Cutting planes from counting electrons and coupling spins: 3 electrons in 5 orbitals of ZnAl at 3.20 Å

ZnAl, with its nuclei 3.20 Å apart along z. We keep 3 electrons in 5 delocalized ROHF/def2-SVP orbitals of the doublet, named by their main parts, and freeze the other 40. Filled in the mean field: 1 = s(Al). Half filled: 2 = px(Al). Empty: 3 = pz(Al) − pz(Zn), 4 = py(Al), 5 = pz(Al) + pz(Zn).

H = Σ h_pq E_pq + ½ Σ (pq|rs)(E_pq E_rs − δ_qr E_ps), where E_pq = a_p†a_q + b_p†b_q, and a and b annihilate up and down electrons. Our bounds are for this finite model, defined by these rounded integrals, with h_pq = h_qp, (pq|rs) = (qp|rs) = (rs|pq) and all others zero. All energies are in millihartree.
h11 = −998, h22 = −737, h33 = −651, h44 = −756, h55 = −412, h13 = −24, h15 = 57, h35 = −158
(11|11) = 345, (11|22) = 296, (11|33) = 260, (11|44) = 315, (11|55) = 239, (22|22) = 286, (22|33) = 225, (22|44) = 266, (22|55) = 211, (33|33) = 249, (33|44) = 234, (33|55) = 245, (44|44) = 315, (44|55) = 217, (55|55) = 275
(12|12) = 61, (13|13) = 51, (14|14) = 68, (15|15) = 28, (23|23) = 12, (24|24) = 16, (25|25) = 8, (34|34) = 12, (35|35) = 59, (45|45) = 9
(11|13) = 16, (11|15) = −34, (11|35) = 68, (22|13) = 8, (22|15) = −27, (22|35) = 50, (33|13) = −2, (33|15) = −12, (33|35) = 16, (44|13) = 12, (44|15) = −30, (44|35) = 56, (55|13) = −28, (55|15) = −21, (55|35) = −12
(12|23) = 1, (12|25) = −8, (13|15) = 25, (13|35) = 24, (14|34) = 3, (14|45) = −11, (15|35) = −11, (23|25) = 6, (34|45) = 7

How far can a lower bound on the energy E of the lowest doublet be raised by linear inequalities that can be derived by hand, with no new matrix conditions? The variational 2-RDM (two-electron reduced density matrix) lower bound, or bootstrap, is a semidefinite program. Its unknowns are the one- and two-body moments (expectation values), and it minimizes ⟨H⟩ under conditions that the true state meets. The moments that it finds, the minimizer, need not be those of any state. They can be taken real, and averaged over spin rotations and the changes of orbitals' signs that leave H unchanged. For an open shell, averaging over rotations makes the program smaller but the bound weaker. We start with the sum rules ⟨N⟩ = 3, ⟨E_pq N⟩ = 3⟨E_pq⟩ and ⟨S²⟩ = ¾, and with ⟨O†O⟩ ≥ 0 for every O that removes two electrons (the P condition), adds two (Q) or moves one (G). At each step we try several further conditions, and keep the cheapest that gains at least three quarters as much as the best.

For orbital 1, say, α1 = a1†a1, β1 = b1†b1, α1′ = 1 − α1, n1 = E11, m1 = 2 − n1, q1 = n1 − 1, S1 is its spin, and z1, s1 and d1 project on zero, single and double occupation. A configuration lists the number of electrons in each orbital. The upper bound comes from a trial state, here the lowest doublet eigenvector, at −1875.737. Its main configurations, with their weights rounded down, are 21000 96.3%, 01020 1.9%, 01200 1.1%, 01101 0.43%, 01002 0.09%, 11001 0.04%. Numbers are computed in floating point unless they are called proved. Proved bounds are rounded outwards. Unproved energies and gains can be off by 1 in their last digit, as we round them so that they add up. Working uses the printed numbers, an expectation value given without working uses the unrounded moments, and a 0 may be a small number rounded.

Step 1. P, Q and G give −1878.227, which leaves a gap of 2.490. We show a few of the moments, rounded, in units of 10⁻⁴. We mostly pick ones that differ a lot from the trial state's, or that a test below depends on.
moment | meaning | trial state | minimizer
d3 | orbital 3 doubly occupied | 111 | 153
d4 | py(Al) doubly occupied | 199 | 261
z1 | s(Al) empty | 364 | 459
S1·S2 | spin correlation of s(Al) and px(Al) | −2 | 194
S2·S3 | spin correlation of px(Al) and orbital 3 | −1 | −122
E31² | a pair from s(Al) to orbital 3 | −2070 | −2394
E41² | a pair from s(Al) to py(Al) | −2769 | −3148
Against the trial state, the minimizer changes the terms of H that move no electrons by +3.52. Among the others, it saves most on moving a pair from s(Al) to py(Al) (−2.58), then a pair from s(Al) to orbital 3 (−1.65).

To find the numbered tests, we scan thousands of simple inequalities at the minimizer, and pick a few that it breaks, favouring short ones with a large estimated gain.

(1) Let T = S2 + S3 + S4, the spin of px(Al), orbital 3 and py(Al), and X = s2 − s3 − s4. If just 2 is singly occupied, X = 1 and a spin is left over, so T² ≥ ¾. Otherwise X ≤ 0. So T² ≥ ¾X.
⟨T² − ¾X⟩ = ⟨(3/2) s3 + (3/2) s4 + 2 S2·S3 + 2 S2·S4 + 2 S3·S4⟩ = (3/2)(96) + (3/2)(7) + 2(−122) + 2(−19) + 2(−8) = −143.5, which is impossible. The trial state gives 64. Mixing in 143.5/207.5 ≈ 69% of the trial state would repair it, so alone it can close at most that much of the gap.

(2) X = β1′ + β2 − α1′ takes integer values, so X(X − 1) ≥ 0.
⟨½X(X − 1)⟩ = ⟨α1′ − α1′β1′ − α1′β2 + β1′β2⟩ = 463 − 459 − 274 + 145 = −125, which is impossible. The trial state gives 3.8.

(3) The spin of orbital 3 can't pair fully with px(Al) and orbital 5 at once. They have spin j ≤ 1, and its product with a spin ½ is at least −(j + 1)/2. So S3·(S2 + S5) ≥ −s3.
⟨s3 + S2·S3 + S3·S5⟩ = 96 + (−122) + (−42) = −68, which is impossible. The trial state gives 10.2.

A triangle inequality says that the probabilities of an occupation pattern on three spin orbitals and of its opposite have a nonnegative sum.
A condition's cost is its number of Lagrange multipliers: one for an equation or inequality, and r(r + 1)/2 for each spin block with r rows, which makes 1000 for P, Q and G. Its gain is the rise in the bound when we add it and solve again.
condition | cost | gain
(1) alone | 1 | 0.026
(2) alone | 1 | 1.105
(3) alone | 1 | 0.012
(1), (2) and (3) | 3 | 1.105
(2) for every choice of orbitals | 20 | 1.221
(1) for every choice of orbitals | 30 | 0.039
(3) for every choice of orbitals | 30 | 0.044
all triangle inequalities | 240 | 1.221
We keep (2) alone, and the gap falls to 1.385.

Step 2.
moment | meaning | trial state | minimizer
q2 | excess electrons in px(Al) | 0 | −358
s2 | px(Al) singly occupied | 10000 | 9634
z1 | s(Al) empty | 364 | 412
S1·S4 | spin correlation of s(Al) and py(Al) | 0 | 33
E51 | an electron from s(Al) to orbital 5 | −22 | −42

(4) The spin of py(Al) can couple to s(Al) only while that holds one electron, and S1·S4 is −¾ in a singlet and ¼ in a triplet. So S1·S4 ≤ ¼ s1.
⟨¼ s1 − S1·S4⟩ = ¼(16) − 33 = −29, which is impossible. The trial state gives 1.1.

(5) While s(Al) holds one electron, the other orbitals have spin 0 or 1, to make ½ in all. Then S1·S = ½(S² + S1² − (S − S1)²) is ¾ or −¼. So S1·S ≤ ¾ s1.
⟨S1·S⟩ = ⟨¾ s1 + S1·S2 + S1·S3 + S1·S4 + S1·S5⟩ = ¾(16) + 12 + 17 + 33 + 4 = 78
⟨¾ s1 − S1·S⟩ = ¾(16) − 78 = −66, which is impossible. The trial state gives 1.4.

condition | cost | gain
(4) alone | 1 | 0.057
(5) alone | 1 | 0.162
(4) and (5) | 2 | 0.164
(5) for every choice of orbitals | 5 | 0.290
(4) for every choice of orbitals | 20 | 0.240
(3) for every choice of orbitals | 30 | 0.000
all triangle inequalities | 240 | 0.116
The last addition has cut the gain of all triangle inequalities from 1.221 to 0.116. We keep (5) for every choice of orbitals, and the gap falls to 1.095.

Step 3.
moment | meaning | trial state | minimizer
s2 | px(Al) singly occupied | 10000 | 9829
z1 | s(Al) empty | 364 | 401
m1n5 | holes in s(Al) times electrons in orbital 5 | 131 | 207
n3n4 | electrons in orbital 3 times electrons in py(Al) | 0 | 102
E51 | an electron from s(Al) to orbital 5 | −22 | −68

(6) X = β3 + β4 + α5 + β5 − α1′ takes integer values, so X(X − 1) ≥ 0.
⟨½X(X − 1)⟩ = ⟨α1′ − α1′β3 − α1′β4 − α1′α5 − α1′β5 + β3β4 + β3α5 + β3β5 + β4α5 + β4β5 + α5β5⟩ = 401 − 163 − 224 − 51 − 52 + 25 + 25 + 0 + 8 + 9 + 12 = −10, which is impossible. The trial state gives 0.1.

(7) W = S1·S2 − S1·S5 vanishes unless s(Al) has an unpaired electron. If only orbital 2 has one too, W ≥ −¾, and if only 5 has, W ≥ −¼. If both have, W is 0 in the quartet and ±½√3 in the doublets. So, rounding down, W ≥ −⅞ s1.
⟨⅞ s1 + S1·S2 − S1·S5⟩ = ⅞(1) + (−6) − 1 ≈ −6.1, which is impossible. The trial state gives 0.5.

(8) An orbital that is empty or doubly occupied acts as a spin ½ (Anderson's pseudospin), which adding a pair flips. W = ¼[(n3 − 1)(n4 − 1) + (E34² + E43²)] is a product of the pseudospins of orbital 3 and py(Al). It is ¼ or −¾ if neither is singly occupied, and otherwise 0. So W ≤ ¼(1 − s3).
⟨¼(1 − s3) − W⟩ = ⟨¼ n4 + ½ d3 − ¼ n3n4 − ½ E43²⟩ = ¼(487) + ½(126) − ¼(102) − ½(335) = −8.25, which is impossible. The trial state gives 6.3. So alone it can close at most 8.25/14.55 ≈ 57% of the gap.

condition | cost | gain
(6) alone | 1 | 0.055
(7) alone | 1 | 0.014
(8) alone | 1 | 0.004
(6), (7) and (8) | 3 | 0.055
(8) for every choice of orbitals | 20 | 0.004
(4) for every choice of orbitals | 20 | 0.014
(6) for every choice of orbitals | 60 | 0.095
(7) for every choice of orbitals | 60 | 0.015
all triangle inequalities | 240 | 0.014
We keep (6) for every choice of orbitals, and the gap falls to 1.000.

Step 4. The unit is now 10⁻⁵.
moment | meaning | trial state | minimizer
q2 | excess electrons in px(Al) | 0 | −1984
s2 | px(Al) singly occupied | 100000 | 97909
z1 | s(Al) empty | 3637 | 3987
S2·S3 | spin correlation of px(Al) and orbital 3 | −9 | 226
E51 | an electron from s(Al) to orbital 5 | −224 | −704
Against the trial state, the minimizer changes the terms of H that move no electrons by +2.72. Among the others, it saves most on moving an electron from s(Al) to orbital 5 (−0.86), then a pair from s(Al) to py(Al) (−0.76), then an electron from orbital 3 to orbital 5 (−0.71).

(9) Let T = S3 + S5, the spin of orbitals 3 and 5, and R = S − T. They must couple to spin ½, so T·S = ½(S² + T² − R²) is 0 if T² = 0, and otherwise has these ranges: T² = ¾, −¼ to ¾; T² = 2, −½ to 1. So T² − T·S ≥ 0.
⟨T·R⟩ = ⟨S1·S3 + S2·S3 + S3·S4 + S1·S5 + S2·S5 + S4·S5⟩ = 23 + 226 + 23 + 7 + (−117) + 11 = 173
With T·S = T² + T·R, ⟨T² − T·S⟩ = ⟨−T·R⟩ = −173, which is impossible. The trial state gives 10.2.

(10) The spin of s(Al) can't pair fully with px(Al) and orbital 5 at once. They have spin j ≤ 1. So S1·(S2 + S5) ≥ −s1.
⟨s1 + S1·S2 + S1·S5⟩ = 12 + (−53) + 7 = −34, which is impossible. The trial state gives 32. So alone it can close at most 34/66 ≈ 52% of the gap.

(11) The spin of orbital 3 can couple to s(Al) only while that holds one electron. So S1·S3 ≤ ¼ s1.
⟨¼ s1 − S1·S3⟩ = ¼(12) − 23 = −20, which is impossible. The trial state gives 12.1. So alone it can close at most 20/32.1 ≈ 62% of the gap.

condition | cost | gain
(9) alone | 1 | 0.030
(10) alone | 1 | 0.004
(11) alone | 1 | 0.005
(9) for every choice of orbitals | 10 | 0.030
(11) for every choice of orbitals | 20 | 0.006
(4) for every choice of orbitals | 20 | 0.006
(10) for every choice of orbitals | 30 | 0.004
(7) for every choice of orbitals | 60 | 0.006
We keep (9) alone, and the gap falls to 0.970.

One more scan finds no promising inequality that differs much from the earlier tests, so we stop.

Erdahl's T1 condition is ⟨O†O + OO†⟩ ≥ 0 for any sum O of products of three annihilators. The three-body terms cancel. T2 is like T1, but for products of a creator followed by two annihilators. T2′ extends T2 by letting each of its two squares add its own single annihilators, on any of the same orbitals, to O.
These four additions cost 67, and close 61% of the gap. Leaving out each addition in turn would lose 0.000, 0.378, 0.060 and 0.030. So (2) could now be dropped. For comparison, P, Q and G would leave 1.469 with all of T1 at a cost of 875, or 0.000 with all of T2′ at a cost of 10455. On top of all of T2′, our inequalities would add next to nothing.

For the member of the multiplet with Sz = S, which S₊ annihilates, instead of the average over rotations, P, Q and G alone would cost 2795 and leave an energy gap of 0.000.

For the conditions that we kept, the Lagrange multipliers write H as a constant plus terms with nonnegative expectation values (a sum-of-squares certificate, too long to print). Rounding them and the trial state, checking in exact arithmetic and rounding the result outwards proves −1876.708 ≤ E ≤ −1875.736.
Evaluating the certificate in the trial state shows where the remaining gap is, rounded so as to add up: 0.277 in P, 0.423 in Q, 0.209 in G, 0.055 in (5) for every choice of orbitals, 0.001 in (6) for every choice of orbitals and 0.005 in (9). The other condition has under 0.001.